Temple's bound with a proved gap for a 15-site piece of the square lattice in the Hubbard model

The sites, with one orbital each, lie on a square grid:

         1
 2   3   4
 5   6   7   8   9
    10      11  12
    13  14  15

The 18 nearest-neighbour bonds are 2–3–4, 5–6–7–8–9, 11–12, 13–14–15, 1–4, 2–5, 3–6, 4–7, 6–10, 8–11, 9–12, 10–13 and 11–15. The Hamiltonian is H = −t Σ hᵢⱼ + U Σ nᵢ↑nᵢ↓, where hᵢⱼ = Σσ (c†ᵢσ cⱼσ + h.c.) hops along a bond. Here t = 1 and U = 4, so energies are in units of t.

With four electrons and total spin 0, this finite lattice model has 4,200 multiplets, with energies E₀ ≤ E₁ ≤ …. We bound E₀ from both sides, using only products of the Hamiltonian with vectors.

Bounds are rounded outwards: lower ones (including Temple's ρ) down, and upper ones (the mean energies) up. Differences and percentages come from the printed numbers.

Temple's inequality says that a state with mean energy m and variance σ² gives E₀ ≥ m − σ²/(ρ − m), provided that m < ρ ≤ E₁. It follows from ⟨(H − E₀)(H − ρ)⟩ ≥ 0. A Ritz value for E₁ is an upper bound, so it can't serve as ρ. But the repulsion is positive, so no level Eⱼ falls as U grows, and at U = 0 all are known. The one-electron levels are ±2.6967, ±2.1978, ±1.6788, ±1.2515, ±1.0620, ±0.5775, ±0.2268 and 0. Listing their occupations from the lowest up, the free singlets begin:

level | occupations | energy
E₀ | 22 | −9.7890
E₁ | 211 | −9.2700
E₂ | 2101 | −8.8427
E₃ | 121 | −8.7711
E₄ | 202 | −8.7510
E₅ | 21001 | −8.6532

The free E₁ gives ρ = −9.270, but at U = 4 the best trial state has m = −8.958209, which is above it. So start from E₂ ≥ −8.843 and raise U in steps, with the start and the steps planned from the numerical low spectrum up to the final U. Eⱼ ≥ x means that at most j levels lie below x, so finding i of them in a window under x leaves at most j − i below the window, there and at all larger U. Residuals verify each value to 10⁻⁴ (0.02 s in all, without the planning).

U | known | eigenvalues found below that | conclusion
2.2 | E₂ ≥ −8.843 | −8.85492 | E₁ ≥ −8.856

So ρ = −8.856 is valid at U = 4. The trial states are Lanczos vectors grown from the free ground singlet, which has Σ⟨nᵢ↑nᵢ↓⟩ = 0.00034 + 0.00910 + 0.04319 + 0.01644 + 0.01074 + 0.07081 + 0.02574 + 0.05626 + 0.02323 + 0.00279 + 0.07709 + 0.02789 + 0.00015 + 0.00071 + 0.00882 = 0.37330, and so m ≈ −9.7890 + 4×0.37330. The tridiagonal matrix begins with −8.30, 0.13, 2.31, 4.58, 1.00 on its diagonal and 2.18, 3.34, 6.74, 4.96 beside it. Lehmann's bound is Temple's for the vector of the same Krylov space that makes it highest. Widths are shares of the 0.663 that m gains in all.

Lanczos steps | m ≥ E₀ | σ² | ρ − m | Temple | width | Lehmann | width
0 | −8.295 | 4.76 | −0.561 | no bound | – | no bound | –
1 | −8.827 | 0.623 | −0.029 | no bound | – | no bound | –
2 | −8.8888 | 0.275 | 0.0328 | −17.3 | 1269% | −15.5 | 997%
3 | −8.919 | 0.0817 | 0.063 | −10.22 | 196% | −9.87 | 143%
4 | −8.930 | 0.0514 | 0.074 | −9.63 | 106% | −9.31 | 57%
6 | −8.942 | 0.0227 | 0.086 | −9.21 | 40% | −9.041 | 15%
8 | −8.9506 | 0.0142 | 0.0946 | −9.11 | 24% | −8.994 | 6.5%
10 | −8.954 | 0.00716 | 0.098 | −9.028 | 11% | −8.975 | 3.2%
12 | −8.9568 | 0.00358 | 0.1008 | −8.993 | 5.5% | −8.9664 | 1.4%
15 | −8.95803 | 0.000744 | 0.10203 | −8.9654 | 1.1% | −8.9607 | 0.40%
20 | −8.958209 | 0.0000145 | 0.102209 | −8.95836 | 0.023% | −8.958285 | 0.011%

Taking E₀ ≈ −8.958209, after eight steps the upper bound is off by 0.0076 and Temple's by 0.15. The inequality allows the admixed states to sit at ρ, 0.102 above E₀, while their typical excitation energy σ²/(m − E₀) is 0.0142/0.0076 ≈ 1.9. The numerical E₁ ≈ −8.661 in place of ρ would narrow Temple's last bracket by a factor of 2.91. Temple's last bound is −8.95836, and Lehmann's best gives −8.958285 ≤ E₀ ≤ −8.958209. This singlet is nondegenerate, with the next at least 0.102209 higher.